Ground-state energy of soft matter on a line with the flat-topped repulsion exp(−(r/5.4)³)

Identical classical particles lie on a line at mean density 1, with the pair energy v(r) = exp(−(r/5.4)³). They may coincide. Bound e₀, the infimum of the energy per particle e over all periodic configurations, with any cell and any number of particles in it.

Bounds are rounded outwards (lower ones down, upper ones up). Unless stated otherwise, gaps come from the printed bounds, and shares of the gap are rounded so that they add up.

Poisson summation gives, for any smooth and rapidly falling radial h,
e = [ĥ(0) − h(0)]/2 + ½ Σ n (v − h)(r) + ½ Σ m ĥ(k),
where n is the mean number of partners at distance r, m ≥ 0 is the Bragg intensity at |k| > 0 (1 for each reciprocal vector of a lattice), and transforms use exp(−2πik·x). The first term is Cohn and Kumar's bound if h ≤ v and ĥ ≥ 0. Numerically v̂(0) = 9.644, and v̂ dips to −0.55 at k = 0.14, so h = v isn't allowed. The evenly spaced crystal has its first Bragg shell at 1.000, and putting that at the dip would take (1.000/0.14) = 7.1 particles per site.

The best trial crystal from a wider scan, and four of its rivals, with each pair on a site costing v(0) = 1. Both v and e use the unrounded r, and e covers all shells, with the tail bounded.
crystal | per site | first three r (n) on other sites | v(r) | e, at most
evenly spaced | 7 | 7 (14), 14 (14), 21 (14) | 0.113, 2.7×10⁻⁸, <10⁻¹² | 3.7927
evenly spaced | 8 | 8 (16), 16 (16), 24 (16) | 0.0387, 5.0×10⁻¹², <10⁻¹² | 3.8098
evenly spaced | 6 | 6 (12), 12 (12), 18 (12) | 0.254, 1.71×10⁻⁵, <10⁻¹² | 4.023
evenly spaced | 9 | 9 (18), 18 (18), 27 (18) | 0.00976, <10⁻¹², <10⁻¹² | 4.088
evenly spaced | 5 | 5 (10), 10 (10), 15 (10) | 0.452, 0.00175, 4.9×10⁻¹⁰ | 4.270
Thick alternating slabs of two crystals do better: evenly spaced with 8 per site (volume 0.95 per particle, e ≤ 3.99246) and evenly spaced with 7 per site (volume 1.04 per particle, e ≤ 3.60390). The lever rule gives them 4/9 and 5/9 of the particles, so e₀ ≤ 3.7766.

A certificate of degree 3. With x = 0.015πr² and y = πk²/0.015, the transform takes x, x², x³ times e⁻ˣ to 0.5 − y, 0.75 − 3y + y², 1.875 − 11.25y + 7.5y² − y³ times 0.015^(−1/2) e⁻ʸ. So
h = (0.99995 + 0.18253x + 0.048346x² − 0.045761x³) e⁻ˣ has
ĥ = 0.015^(−1/2) (1.041672625 + 0.18724325y − 0.2948615y² + 0.045761y³) e⁻ʸ.
Interval arithmetic proves h ≤ v and ĥ ≥ 0. It's nearly tight at r = 0 (v = 1.000, h = 1.000), r = 7.42 (v = 0.07469, h = 0.07467) and k = 0.14 (ĥ = 0.00095). With ĥ(0) = 8.5052 it gives e₀ ≥ 3.752.

Higher degrees, verified in the same way, with the best of five widths. Gaps are relative to the correlation energy, 1.045, by which the upper bound undercuts the 4.822 of uncorrelated particles. The shells (uncertified) are the first with a weight over 0.001 in the relaxed optimum, the cheapest n, m ≥ 0 that obey Poisson's formula to that degree. No configuration need have them.
degree | x/πr² | r (n) | k (m) | lower bound | gap | seconds (for that width)
3 | 0.015 | 0 (6.37), 7.416 (15.1) | 0.137 (2.07) | 3.7532 | 2.2% | 0.03
7 | 0.015 | 0 (6.44), 7.442 (14.9), 14.887 (14.9) | 0.134 (2), 0.269 (2.04) | 3.7641 | 1.2% | 0.05
15 | 0.025 | 0 (6.44), 7.442 (14.9), 14.885 (14.9) | 0.134 (2), 0.269 (2) | 3.7641 | 1.2% | 0.1
Degrees 27 and 41 gave no better verified bound. So 3.7641 ≤ e₀ ≤ 3.7766.

The gap, from unrounded values, shell by shell in the best trial state (within a slab, m is multiplied by its density):
crystal, per site | shell | n or m | share of gap
evenly spaced, 8 | r = 0 | 7 | under 0.1%
evenly spaced, 8 | r = 7.6 | 16 | 0.3%
evenly spaced, 8 | k = 0.132 | 2.11 | 1.7%
evenly spaced, 8 | k = 0.263 | 2.11 | 10.1%
evenly spaced, 7 | r = 0 | 6 | under 0.1%
evenly spaced, 7 | r = 7.28 | 14 | 1.0%
evenly spaced, 7 | k = 0.137 | 1.92 | 1.2%
evenly spaced, 7 | k = 0.275 | 1.92 | 11.2%
The density difference between the slabs, which is intensity near k = 0, supplies 69.4%. Farther shells supply 5.1%.

The last h also proves e₀ ≥ 4.2641ρ − 0.5 at every density ρ. If no two particles are closer than r₀, h ≤ v is only needed beyond it, and degree 41 gives e ≥ 3.7660 for r₀ = 0.1, e ≥ 3.7717 for r₀ = 0.2 and e ≥ 3.7809 for r₀ = 0.3. So no configuration that keeps all particles 0.3 apart can reach e₀.